Two strictly correlated electrons in a nanocrystal of 14 cubes

In continuous space, the density ρ is constant on unit cubes, listed with their lowest corners: A (1,0,0) 0.2, B (1,1,0) 0.2, C (0,2,0) 0.1, D (1,2,0) 0.2, E (2,2,0) 0.1, F (1,3,0) 0.2, G (2,3,0) 0.1, H (1,1,1) 0.1, J (1,2,1) 0.1, K (2,2,1) 0.1, L (3,2,1) 0.2, M (1,3,1) 0.1, P (2,3,1) 0.2, Q (1,1,2) 0.1. Pairs at distance d repel with w = 1/d. V is the least mean repulsion of any plan, a joint distribution of the 2 positions with density ρ.

Bounds on V are rounded outwards (lower ones down, upper ones up). Gaps come from the printed numbers.

With ∫rρ = (3.8, 4.8, 2) and ∫r²ρ = 24.80, the mean d² of a pair is at most 2(24.80 − 41.48/2) = 8.12, which would need a fixed centre of mass. As w is falling and convex in d², V ≥ 0.350.

A plan on cell centres becomes a continuous one, with the same distances, when all particles slide together across their cells. This one gives V ≤ 0.425:
probability | cells | d² | repulsion, rounded
0.1 | AF | 9 | 0.3333
0.1 | AM | 10 | 0.3162
0.2 | BP | 6 | 0.4082
0.1 | CK | 5 | 0.4472
0.2 | DL | 5 | 0.4472
0.1 | EQ | 6 | 0.4082
0.1 | FH | 5 | 0.4472
0.1 | GJ | 3 | 0.5774

For a lower bound, take any plan and round each coordinate up or down at random, independently and without bias, to a mesh of spacing h. That adds a variance of h²/6 on average, so if w″ ≤ κ the repulsion rises by at most κh²/6 for each pair and axis, or κh²/2 in all. Lowering 1/d to (3c² − d²)/(2c³) for d < c makes κ = 2/c³. Whatever the plan, each cell's weight goes equally to its corners, giving node occupations m. So for any potential u on the nodes, the rounded plan costs at least the mesh bound, Σmu + min(repulsion − Σu), minimized over all their configurations. For h = 1 and c = 2.8, with an optimal u rounded:
y = 0, z = 0, x = 1, 2: m = 0.025, 0.025; u = 0, 0.015
y = 1, z = 0, x = 1, 2: m = 0.05, 0.05; u = 0.071, 0.091
y = 2, z = 0, x = 0, 1, 2, 3: m = 0.0125, 0.0625, 0.0625, 0.0125; u = 0.039, 0.117, 0.159, 0.093
y = 3, z = 0, x = 0, 1, 2, 3: m = 0.0125, 0.0625, 0.075, 0.025; u = 0.046, 0.132, 0.152, 0.106
y = 4, z = 0, x = 1, 2, 3: m = 0.025, 0.0375, 0.0125; u = 0.066, 0.086, 0.061
y = 0, z = 1, x = 1, 2: m = 0.025, 0.025; u = 0.015, 0.025
y = 1, z = 1, x = 1, 2: m = 0.0625, 0.0625; u = 0.091, 0.108
y = 2, z = 1, x = 0, 1, 2, 3, 4: m = 0.0125, 0.0875, 0.1, 0.05, 0.025; u = 0.054, 0.159, 0.211, 0.143, 0.037
y = 3, z = 1, x = 0, 1, 2, 3, 4: m = 0.0125, 0.0875, 0.1375, 0.0875, 0.025; u = 0.06, 0.166, 0.189, 0.15, 0.044
y = 4, z = 1, x = 1, 2, 3: m = 0.0375, 0.075, 0.0375; u = 0.095, 0.112, 0.074
y = 1, z = 2, x = 1, 2: m = 0.025, 0.025; u = 0.068, 0.078
y = 2, z = 2, x = 1, 2, 3, 4: m = 0.0375, 0.05, 0.0375, 0.025; u = 0.115, 0.155, 0.089, 0.023
y = 3, z = 2, x = 1, 2, 3, 4: m = 0.025, 0.0625, 0.0625, 0.025; u = 0.127, 0.15, 0.104, 0.029
y = 4, z = 2, x = 1, 2, 3: m = 0.0125, 0.0375, 0.025; u = 0.061, 0.074, 0.059
y = 1, z = 3, x = 1, 2: m = 0.0125, 0.0125; u = 0.002, 0.012
y = 2, z = 3, x = 1, 2: m = 0.0125, 0.0125; u = 0.036, 0.051
Rounded down, Σmu is 0.2289 and the minimum is 0.1120, with particles at (1, 3, 0) and (2, 2, 2).

Finer meshes, with upper bounds from sliding plans across cells of side h (the best of which stands for V in gap/V), give
h | nodes | c | mesh bound | κh²/2, rounded up | V ≥ | V ≤ | gap/V | time
1 | 49 | 2.8 | 0.340 | 0.046 | 0.294 | 0.425 | 34% | 0.02 s
1/2 | 227 | 2.6 | 0.366 | 0.015 | 0.351 | 0.391 | 10% | 0.09 s
1/3 | 619 | 2.5 | 0.3724 | 0.0072 | 0.3652 | 0.3851 | 5.2% | 0.6 s
1/4 | 1309 | 2.5 | 0.3741 | 0.0040 | 0.3701 | 0.3830 | 3.4% | 2 s

Averages over the finest plan (uncertified):
one electron in | its partner's position | distance
A, around (1.5, 0.5, 0.5) | (1.9, 3.1, 1.1) | 2.9
B, around (1.5, 1.5, 0.5) | (2.3, 3.6, 1.5) | 2.6
C, around (0.5, 2.5, 0.5) | (2.9, 2.6, 1.2) | 2.6
D, around (1.5, 2.5, 0.5) | (2.9, 2.4, 1.9) | 2.6
E, around (2.5, 2.5, 0.5) | (1.0, 2.3, 1.7) | 2.5
F, around (1.5, 3.5, 0.5) | (2.1, 1.4, 1.4) | 2.6
G, around (2.5, 3.5, 0.5) | (1.3, 1.5, 1.4) | 2.6
H, around (1.5, 1.5, 1.5) | (2.1, 3.6, 0.4) | 2.6
J, around (1.5, 2.5, 1.5) | (2.5, 2.2, 0.4) | 2.5
K, around (2.5, 2.5, 1.5) | (0.8, 2.4, 0.2) | 2.5
L, around (3.5, 2.5, 1.5) | (1.2, 2.6, 0.7) | 2.6
M, around (1.5, 3.5, 1.5) | (2.0, 1.4, 0.4) | 2.6
P, around (2.5, 3.5, 1.5) | (1.4, 1.5, 0.5) | 2.6
Q, around (1.5, 1.5, 2.5) | (1.9, 2.8, 0.3) | 2.7